Casimir inequalities for a spin-(½, 2, 1) Heisenberg strip with three sites, one triangle and one square per cell

Each cell n ∈ ℤ has spins aₙ, bₙ and cₙ of lengths ½, 2 and 1 (ħ = 1), and

H = Σₙ [4 (aₙ·bₙ + aₙ·aₙ₊₁ + cₙ·aₙ₊₂) + aₙ·bₙ₊₁ + 3 (bₙ·cₙ₊₁ + cₙ·cₙ₊₁)].

Bound the ground-state energy per cell, e, in exact rationals by adding angular momenta.

Bounds and percentage ranges are rounded outwards (lower ends down, upper ends up), but a fraction's decimal after ≈ is rounded to the nearest. The gap and percentages come from the printed bounds.

Averaged over n, let x = ⟨aₙ·bₙ⟩, y = ⟨aₙ·aₙ₊₁⟩, z = ⟨aₙ·bₙ₊₁⟩, u = ⟨bₙ·cₙ₊₁⟩, v = ⟨cₙ·cₙ₊₁⟩ and w = ⟨cₙ·aₙ₊₂⟩, so that e = 4x + 4y + z + 3u + 3v + 4w. A block here is two groups of spins, with one coupling inside each and one between them. The pairs in a group of total length A add up to [A(A + 1) − Σs(s + 1)]/2, and groups of lengths A ≥ B have a scalar product in [−B(A + 1), AB]. A block's lowest level is a linear inequality on the means, and a linear program combines these.

Single bonds give x ≥ −3/2, y ≥ −3/4, z ≥ −3/2, u ≥ −3, v ≥ −2 and w ≥ −1, so e ≥ −6 − 3 − 3/2 − 9 − 6 − 4 = −59/2 = −29.5.

Blocks of three spins:
- With a₁ + a₂ of length 0 or 1, b₂·(a₁ + a₂) + 3 a₁·a₂ is at least 0 − 9/4 = −9/4 or −3 + 3/4 = −9/4, so x + 3y + z ≥ −9/4 (the last optimum had −21/4).
- a₃·(c₁ + b₃) ≥ −½×(3 + 1), so x + w ≥ −2 (was −5/2).
- a₃·(c₁ + a₂) ≥ −½×(3/2 + 1), so y + w ≥ −5/4 (was −7/4).
- c₂·(b₁ + c₁) ≥ −1×(3 + 1), so u + v ≥ −4 (was −5).
Then e = (x + 3y + z) + 3(x + w) + (y + w) + 3(u + v) ≥ −9/4 − 6 − 5/4 − 12 = −43/2 = −21.5. An optimal point is x = −7/6, y = −5/12, z = 1/6, u = −8/3, v = −4/3, w = −5/6.

Blocks of up to four spins:
- With a₁ + b₂ of length 3/2 or 5/2, 5 a₂·(a₁ + b₂) + a₁·b₂ is at least −25/4 − 3/2 = −31/4 or −35/4 + 1 = −31/4, so 5x + 5y + z ≥ −31/4.
- c₂·(b₁ + c₁ + a₄) ≥ −1×(7/2 + 1), so u + v + w ≥ −9/2 (was −29/6).
Then e = (1/2)(5x + 5y + z) + (1/2)(x + 3y + z) + (x + w) + 3(u + v + w) ≥ −31/8 − 9/8 − 2 − 27/2 = −41/2 = −20.5. An optimal point is x = −7/5, y = 1/20, z = −1, u = −29/10, v = −1, w = −3/5. Such blocks of five or six gain nothing in x, y, z, u, v and w alone.

Bring in the uncoupled p = ⟨bₙ·cₙ⟩, q = ⟨cₙ·aₙ₊₁⟩, r = ⟨aₙ·cₙ₊₁⟩ and t = ⟨cₙ·bₙ₊₂⟩, which must cancel in the end:
- With c₁ + a₂ + b₃ of length ½, 3/2, 5/2 or 7/2, 7 a₃·(c₁ + a₂ + b₃) + c₁·a₂ + c₁·b₃ + a₂·b₃ is at least −21/4 − 4 = −37/4, −35/4 − 5/2 = −45/4, −49/4 + 0 = −49/4 or −63/4 + 7/2 = −49/4, so 7x + 7y + z + 7w + q + t ≥ −49/4.
- a₃·(c₁ + a₂ + b₃ + a₄) ≥ −½×(4 + 1), so x + 2y + w ≥ −5/2.
- With a₁ + c₂ of length ½ or 3/2, b₁·(a₁ + c₂) + 2 a₁·c₂ is at least −3/2 − 2 = −7/2 or −9/2 + 1 = −7/2, so x + u + 2r ≥ −7/2.
- With a₁ + b₁ of length 3/2 or 5/2, 5 c₂·(a₁ + b₁) + 2 a₁·b₁ is at least −25/2 − 3 = −31/2 or −35/2 + 2 = −31/2, so 2x + 5u + 5r ≥ −31/2.
- With a₁ + b₂ of length 3/2 or 5/2, −5 c₂·(a₁ + b₂) + 2 a₁·b₂ is at least −15/2 − 3 = −21/2 or −25/2 + 2 = −21/2, so 2z − 5p − 5r ≥ −21/2.
- With a₂ + b₃ of length 3/2 or 5/2, −5 c₁·(a₂ + b₃) + 2 a₂·b₃ is at least −15/2 − 3 = −21/2 or −25/2 + 2 = −21/2, so 2z − 5q − 5t ≥ −21/2.
- c₂·(b₁ + c₁ + c₃ + a₄) ≥ −1×(9/2 + 1), so u + 2v + w ≥ −11/2.
- With b₁ + c₁ of length 1, 2 or 3, 3 c₂·(b₁ + c₁) + b₁·c₁ is at least −6 − 3 = −9, −9 − 1 = −10 or −12 + 2 = −10, so 3u + 3v + p ≥ −10.
Then e = (3/71)(x + 3y + z) + (236/497)(7x + 7y + z + 7w + q + t) + (39/142)(x + 2y + w) + (47/142)(x + u + 2r) + (1/71)(2x + 5u + 5r) + (52/355)(2z − 5p − 5r) + (236/2485)(2z − 5q − 5t) + (57/142)(u + 2v + w) + (52/71)(3u + 3v + p) ≥ −27/284 − 413/71 − 195/284 − 329/284 − 31/142 − 546/355 − 354/355 − 627/284 − 520/71 = −1423/71 ≈ −20.0423. An optimal point is x = −163/142, y = −119/284, z = 11/71, u = −208/71, v = −73/71, w = −73/142, p = 133/71, q = 13/71, r = 41/142, t = 281/142.

All two-group blocks of up to six among nine consecutive spins (ordered a₁, b₁, c₁, a₂, …), with 24 unknowns, give e ≥ −20 from 13 inequalities, a separate certificate that is not printed. The uncoupled p, q, r and t were picked with hindsight, by trying subsets of the means in this program's certificate.

From above, take products of blocks in which two groups at full length are coupled to their least total spin. The projection theorem gives the moments, and a bond between blocks has their product. Periods of 1, 2 and 3 cells were searched.
- Single spins, repeated every two cells: point a₁, b₂, c₂ up and b₁, c₁, a₂ down. Then x = −1, y = −1/4, z = 1, u = −2, v = −1 and w = −1/2, so e ≤ −15.
- Pairs, repeated every two cells: couple b₁ with a₁ to total spin 3/2, pointing up, so that ⟨a₁·b₁⟩ = −3/2, ⟨bᶻ₁⟩ = 9/5 and ⟨aᶻ₁⟩ = −3/10; likewise b₂ with a₂, pointing down; point c₁ up and c₂ down. Then x = −3/2, y = −9/100, z = 27/50, u = −9/5, v = −1 and w = −3/10, so e ≤ −771/50 = −15.42.
- Up to four spins, repeated every two cells: couple c₁ + b₃ (spin 3) with a₃ to total spin 5/2, pointing up, so that ⟨c₁·a₃⟩ = −2/3, ⟨a₃·b₃⟩ = −4/3, ⟨cᶻ₁⟩ = 20/21, ⟨bᶻ₃⟩ = 40/21 and ⟨aᶻ₃⟩ = −5/14; likewise c₂ + b₄ with a₄, pointing down. Then x = −4/3, y = −25/196, z = 100/147, u = −800/441, v = −400/441 and w = −2/3, so e ≤ −2351/147 ≈ −15.9932.

Numerically, weighted clusters of 8 spins certify e ≥ −19.475 (0.2 s for the best cluster tried), and a matrix-product state of bond dimension 32 certifies e ≤ −18.328 (2 s). The gap between the rational bounds −20 (from all two-group blocks) and −2351/147 is 4.01, about 22% of |e| ≈ 18.328. By the numerical bounds, the rational lower bound's own error is 13 to 42% of that gap.

The matrix-product state has x = −1.3513, y = −0.2258, z = 0.7774, u = −2.5873, v = −1.0019, w = −0.5074, p = 1.7139, q = 0.3813, r = 0.4571 and t = 1.6275 (uncertified). Its excess over −1423/71, which includes its own error, is the sum of each inequality's slack times its multiplier:

inequality | slack | multiplier | product
x + 3y + z ≥ −9/4 | 0.9987 | 3/71 | 0.0422
7x + 7y + z + 7w + q + t ≥ −49/4 | 0.4447 | 236/497 | 0.2112
x + 2y + w ≥ −5/2 | 0.1897 | 39/142 | 0.0521
x + u + 2r ≥ −7/2 | 0.4756 | 47/142 | 0.1574
2x + 5u + 5r ≥ −31/2 | 2.1464 | 1/71 | 0.0302
2z − 5p − 5r ≥ −21/2 | 1.1998 | 52/355 | 0.1757
2z − 5q − 5t ≥ −21/2 | 2.0108 | 236/2485 | 0.1910
u + 2v + w ≥ −11/2 | 0.4015 | 57/142 | 0.1612
3u + 3v + p ≥ −10 | 0.9463 | 52/71 | 0.6931

These products, from the rounded means, add up to 1.7141.

With coupling J on the x, y and w bonds, e = Jx + Jy + z + 3u + 3v + Jw. Keep to coupled pairs. Other blocks then matter too:
- a₁·(b₁ + b₂) ≥ −½×(4 + 1), so x + z ≥ −5/2.
- With a₂ + b₂ of length 3/2 or 5/2, 5 a₁·(a₂ + b₂) + a₂·b₂ is at least −25/4 − 3/2 = −31/4 or −35/4 + 1 = −31/4, so x + 5y + 5z ≥ −31/4.
- a₃·(c₁ + b₃ + b₄) ≥ −½×(5 + 1), so x + z + w ≥ −3.

J | optimal x, y, z, u, v, w | e ≥
0 to 5/9 | −1, 3/20, −3/2, −3, −1, −1/2 | −27/2 − (27/20)J
5/9 to 1 | −13/12, 1/12, −17/12, −3, −1, −1/2 | −161/12 − (3/2)J
1 to 23/7 | −17/12, 1/12, −13/12, −3, −1, −1/2 | −157/12 − (11/6)J
23/7 to 4 | −7/5, 1/20, −1, −29/10, −1, −3/5 | −127/10 − (39/20)J
4 to 12 | −5/4, −1/4, −1/4, −11/4, −1, −3/4 | −23/2 − (9/4)J